Lattice gas on the ruby lattice, with V₁, V₂, V₄ and V₅

The infinite ruby lattice has sites (−1,−1), (2,−1), (1,1), (3,1), (−1,2), (1,3), repeated with periods (5,0) and (0,5), with metric R² = x² + xy + y². Each site has an occupation n = 0 or 1, and H = Σ V nᵢnⱼ, counting each pair once, with couplings labelled by symmetry class.

class | R² | example | pairs per site
1 | 3 | (2,−1) to (1,1) | 1
2 | 4 | (1,1) to (3,1) | 1
4 | 9 | (−2,1) to (1,1) | 1
5 | 12 | (−1,−1) to (1,1) | 1/2

Bound the least energy per site E₀ at each density θ from 0 to 1/2, for (V₁, V₂, V₄, V₅) = (4, 4, 4, 3), (8, −6, 3, 5), (5, 5, 1, 3) and (6, 2, 1, 1).

With spatial averages θ = ⟨n⟩ and P = ⟨nᵢnⱼ⟩, the energy per site is E = V₁P₁ + V₂P₂ + V₄P₄ + (1/2)V₅P₅. An inequality that holds in every state of a small cluster can be averaged over all the cluster's symmetry images. That makes it a linear constraint on these moments in any configuration, periodic or not. Below, a, b, c, … are the values on a cluster's sites, in order, and brackets give the classes of their pairs. Coexisting domains of two structures attain the chord between their points (θ, E). Kanamori's method proves a chord to be E₀ by writing E minus the chord as a sum of nonnegative terms.

For (4, 4, 4, 3), E = 4P₁ + 4P₂ + 4P₄ + (3/2)P₅. A search of periodic cells suggests these structures, with moments (θ, P₁, P₂, P₄, P₅):
I: the empty lattice; (0, 0, 0, 0, 0); E = 0
II: particles only where x ≡ 2 mod 5 (6-site cell); (1/6, 0, 0, 0, 0); E = 0
III: particles only where x + y ≡ 2, 3 mod 5 (6-site cell); (1/3, 0, 0, 0, 1/3); E = 1/2
IV: particles only at (−1,−1), (1,1), (1,3), with periods (5,0), (0,5) (6-site cell); (1/2, 1/6, 1/6, 1/6, 1/3); E = 5/2

Chord I–II is exact, as E = 4P₁ + 4P₂ + 4P₄ + (3/2)P₅ ≥ 0.
On the regular hexagon a (1,−2), b (−1,−1), c (2,−1), d (−2,1), e (1,1), f (−1,2) [ab, ac, bd, ce, df, ef in class 1; ad, ae, bc, bf, cf, de in 4; af, be, cd in 5], the integer N = a+b+c+d+e+f has ⟨N⟩ = 6θ and ⟨N²⟩ = 6θ + 12P₁ + 12P₄ + 6P₅, so (N−1)(N−2) ≥ 0 gives L₁ = 1 − 6θ + 6P₁ + 6P₄ + 3P₅ ≥ 0.
Chord II–III is exact, as E − (3θ − 1/2) = (1/2)L₁ + P₁ + 4P₂ + P₄ ≥ 0.
On the equilateral triangle a (1,−2), b (−2,1), c (1,1) [all pairs in class 4], (a+b+c−1)(a+b+c−2) ≥ 0 gives L₂ = 1 − 3θ + 3P₄ ≥ 0.
On (1,1), (3,1), (1,3) [all pairs in class 2], (a+b+c−1)(a+b+c−2) ≥ 0 gives L₃ = 1 − 3θ + 3P₂ ≥ 0.
On (−2,1), (1,1), (−1,2) [ac, bc in 1; ab in 4], (a+b+c−1)(a+b+c−2) ≥ 0 gives L₄ = 1 − 3θ + 2P₁ + P₄ ≥ 0.
On the sites of L₁, N = a+b+c+d+e+f has ⟨N⟩ = 6θ and ⟨N²⟩ = 6θ + 12P₁ + 12P₄ + 6P₅, so (N−2)(N−3) ≥ 0 gives L₅ = 1 − 4θ + 2P₁ + 2P₄ + P₅ ≥ 0.
Chord III–IV is exact, as E − (12θ − 7/2) = (1/6)L₂ + (4/3)L₃ + (1/2)L₄ + (3/2)L₅ ≥ 0.

So at chemical potential μ the ground state has θ = 1/6 for 0 < μ < 3 and θ = 1/3 for 3 < μ < 12. A linear program at fixed θ also bounds E₀, starting from the range that the one-site moment leaves each term alone (Fréchet's inequalities). The table gives its bound at the θ of II, III and IV as larger clusters are admitted, and the worst gap there, relative to the 1 by which III beats a random arrangement with the same θ, which has E = 3/2.

θ | 1/6 | 1/3 | 1/2 | gap
each term alone (Fréchet) | 0 | 0 | 0 | 250%
plus L on ≤ 3 sites | 0 | 0 | 2 | 50%
plus L on ≤ 6 sites | 0 | 1/2 | 5/2 | 0

For (8, −6, 3, 5), E = 8P₁ − 6P₂ + 3P₄ + (5/2)P₅. The candidates are:
I: θ = 0, E = 0
V: particles only at (4,−3), (2,−1), (4,−1), with periods (5,5), (−5,10) (18-site cell); (1/6, 0, 1/6, 0, 0); E = −1
VI: particles only at (4,−3), (2,−1), (4,−1), (−1,2), (−3,4), (−1,4), with periods (5,5), (−5,10) (18-site cell); (1/3, 0, 1/3, 1/6, 0); E = −3/2
VII: particles only where x ≡ 1, 3 mod 5 (6-site cell); (1/2, 0, 1/2, 1/2, 0); E = −3/2

On (1,1), (3,1) [in class 2], L₆ = ⟨b(1−a)⟩ = θ − P₂ ≥ 0.
Chord I–V is exact, as E + 6θ = 6L₆ + 8P₁ + 3P₄ + (5/2)P₅ ≥ 0.
Chord V–VI is exact, as E − (−3θ − 1/2) = (1/2)L₁ + 6L₆ + 5P₁ + P₅ ≥ 0.
Chord VI–VII is exact, as E + 3/2 = (3/2)L₅ + 6L₆ + 5P₁ + P₅ ≥ 0.
So θ = 1/6 for −6 < μ < −3 and θ = 1/3 for −3 < μ < 0.

For (5, 5, 1, 3), E = 5P₁ + 5P₂ + P₄ + (3/2)P₅. The candidates are:
I: θ = 0, E = 0
II: θ = 1/6, E = 0
VIII: particles only where 4x + y ≡ 2, 3 mod 10 (12-site cell); (1/3, 0, 0, 1/6, 0); E = 1/6
IX: particles only where y ≡ 1, 4, 7, 8 mod 10 (12-site cell); (1/2, 0, 1/6, 1/2, 0); E = 4/3

Chord I–II is exact, as E = 5P₁ + 5P₂ + P₄ + (3/2)P₅ ≥ 0.
Chord II–VIII is exact, as E − (θ − 1/6) = (1/6)L₁ + 4P₁ + 5P₂ + P₅ ≥ 0.
Chord VIII–IX is exact, as E − (7θ − 13/6) = (5/3)L₃ + (1/2)L₅ + 4P₁ + P₅ ≥ 0.
So θ = 1/6 for 0 < μ < 1 and θ = 1/3 for 1 < μ < 7. At θ = 1/2 the linear program's bound, with Fréchet's inequalities always kept, drops from 4/3 to 1/2 without L₃. No other single L matters there.

For (6, 2, 1, 1), E = 6P₁ + 2P₂ + P₄ + (1/2)P₅. The candidates are:
I: θ = 0, E = 0
II: θ = 1/6, E = 0
III: θ = 1/3, E = 1/6
IX: θ = 1/2, E = 5/6

Chord I–II is exact, as E = 6P₁ + 2P₂ + P₄ + (1/2)P₅ ≥ 0.
Chord II–III is exact, as E − (θ − 1/6) = (1/6)L₁ + 5P₁ + 2P₂ ≥ 0.
Chord III–IX is exact, as E − (4θ − 7/6) = (2/3)L₃ + (1/2)L₅ + 5P₁ ≥ 0.
So θ = 1/6 for 0 < μ < 1 and θ = 1/3 for 1 < μ < 4. At θ = 1/2 the linear program's bound drops from 5/6 to 1/2 without L₃. No other single L matters there.

The searches whose results were kept took 0.01 s, with candidate clusters and inequalities already listed.